A particle in a wavy disc with the harmonics 1, 2 and 3

A hard wall follows (ρ cos t, ρ sin t), with ρ = 1 + 0.15 cos t + 0.2 cos 2t − 0.05 cos 3t. Bound the lowest eigenvalue λ of the continuum −∇² inside.

Bounds, including those on the sums u and v, are rounded outwards (lower ones down, upper ones up). Percentages come from the printed bounds.

The area is 1.0325π, so Faber–Krahn gives λ ≥ 5.601. In polar coordinates, these two sums solve −∇²ψ = k²ψ exactly, for k = 2.39 and 2.53:

u = J₀(2.39r) + 0.36 J₁(2.39r) cos θ + 0.65 J₂(2.39r) cos 2θ − 0.38 J₃(2.39r) cos 3θ
v = J₀(2.53r) + 0.52 J₁(2.53r) cos θ + 0.64 J₂(2.53r) cos 2θ − 0.3 J₃(2.53r) cos 3θ

Along the part of the wall that symmetry doesn't repeat, with each term rounded to three decimals and left out if that gives zero:

t | r | u on the wall | v on the wall
0° | 1.300 | −0.294 + 0.107 + 0.316 − 0.125 = 0.004 | −0.342 + 0.117 + 0.306 − 0.107 = −0.026
15° | 1.283 | −0.282 + 0.109 + 0.274 − 0.086 = 0.015 | −0.332 + 0.122 + 0.267 − 0.074 = −0.017
30° | 1.230 | −0.239 + 0.113 + 0.158 = 0.032 | −0.296 + 0.133 + 0.156 = −0.007
45° | 1.141 | −0.155 + 0.110 + 0.070 = 0.025 | −0.220 + 0.140 + 0.061 = −0.019
60° | 1.025 | −0.023 + 0.092 − 0.143 + 0.079 = 0.005 | −0.094 + 0.123 − 0.147 + 0.070 = −0.048
75° | 0.901 | 0.136 + 0.052 − 0.217 + 0.041 = 0.012 | 0.067 + 0.073 − 0.227 + 0.037 = −0.050
90° | 0.800 | 0.275 − 0.216 = 0.059 | 0.210 − 0.229 = −0.019
105° | 0.753 | 0.341 − 0.054 − 0.172 − 0.027 = 0.088 | 0.279 − 0.078 − 0.183 − 0.024 = −0.006
120° | 0.775 | 0.310 − 0.105 − 0.104 − 0.040 = 0.061 | 0.247 − 0.151 − 0.110 − 0.037 = −0.051
135° | 0.859 | 0.194 − 0.146 − 0.037 = 0.011 | 0.126 − 0.206 − 0.033 = −0.113
150° | 0.970 | 0.046 − 0.167 + 0.136 = 0.015 | −0.025 − 0.229 + 0.141 = −0.113
165° | 1.064 | −0.069 − 0.169 + 0.254 + 0.060 = 0.076 | −0.139 − 0.223 + 0.260 + 0.054 = −0.048
180° | 1.100 | −0.110 − 0.167 + 0.300 + 0.091 = 0.114 | −0.178 − 0.216 + 0.305 + 0.081 = −0.008

A fine grid with a bound on the second derivative proves u ≥ 0.0023 and v ≤ −0.0045 on the whole wall. As v(0) = 1, a nodal domain of v lies inside, so λ ≤ 2.53² = 6.4009. If u were negative somewhere inside, that nodal domain would have the level 2.39², and so by Faber–Krahn an area of at least 1.012π. For r ≤ 0.15, |Jₘ(x)| ≤ (x/2)ᵐ/m! gives u ≥ J₀(0.3585) − 0.076 > 0. The remaining area 1.01π is too small. So u is positive, and by Barta λ ≥ 2.39² = 5.7121. Linear programs for the coefficients, which must leave a margin for the gaps in the grid, give:

highest order | lower | upper | gap/upper | time
0 | 3.4 | 10.3 | 67% | 0.1 s
1 | 3.98 | 9.04 | 56% | 0.2 s
2 | 5.33 | 6.79 | 22% | 0.3 s
4 | 5.74 | 6.35 | 9.6% | 0.3 s
7 | 5.93 | 6.15 | 3.6% | 0.5 s
11 | 6.012 | 6.064 | 0.86% | 1.0 s
17 | 6.028 | 6.048 | 0.33% | 1.2 s

The best lower bound, 6.028, beats Faber–Krahn by 7.6%.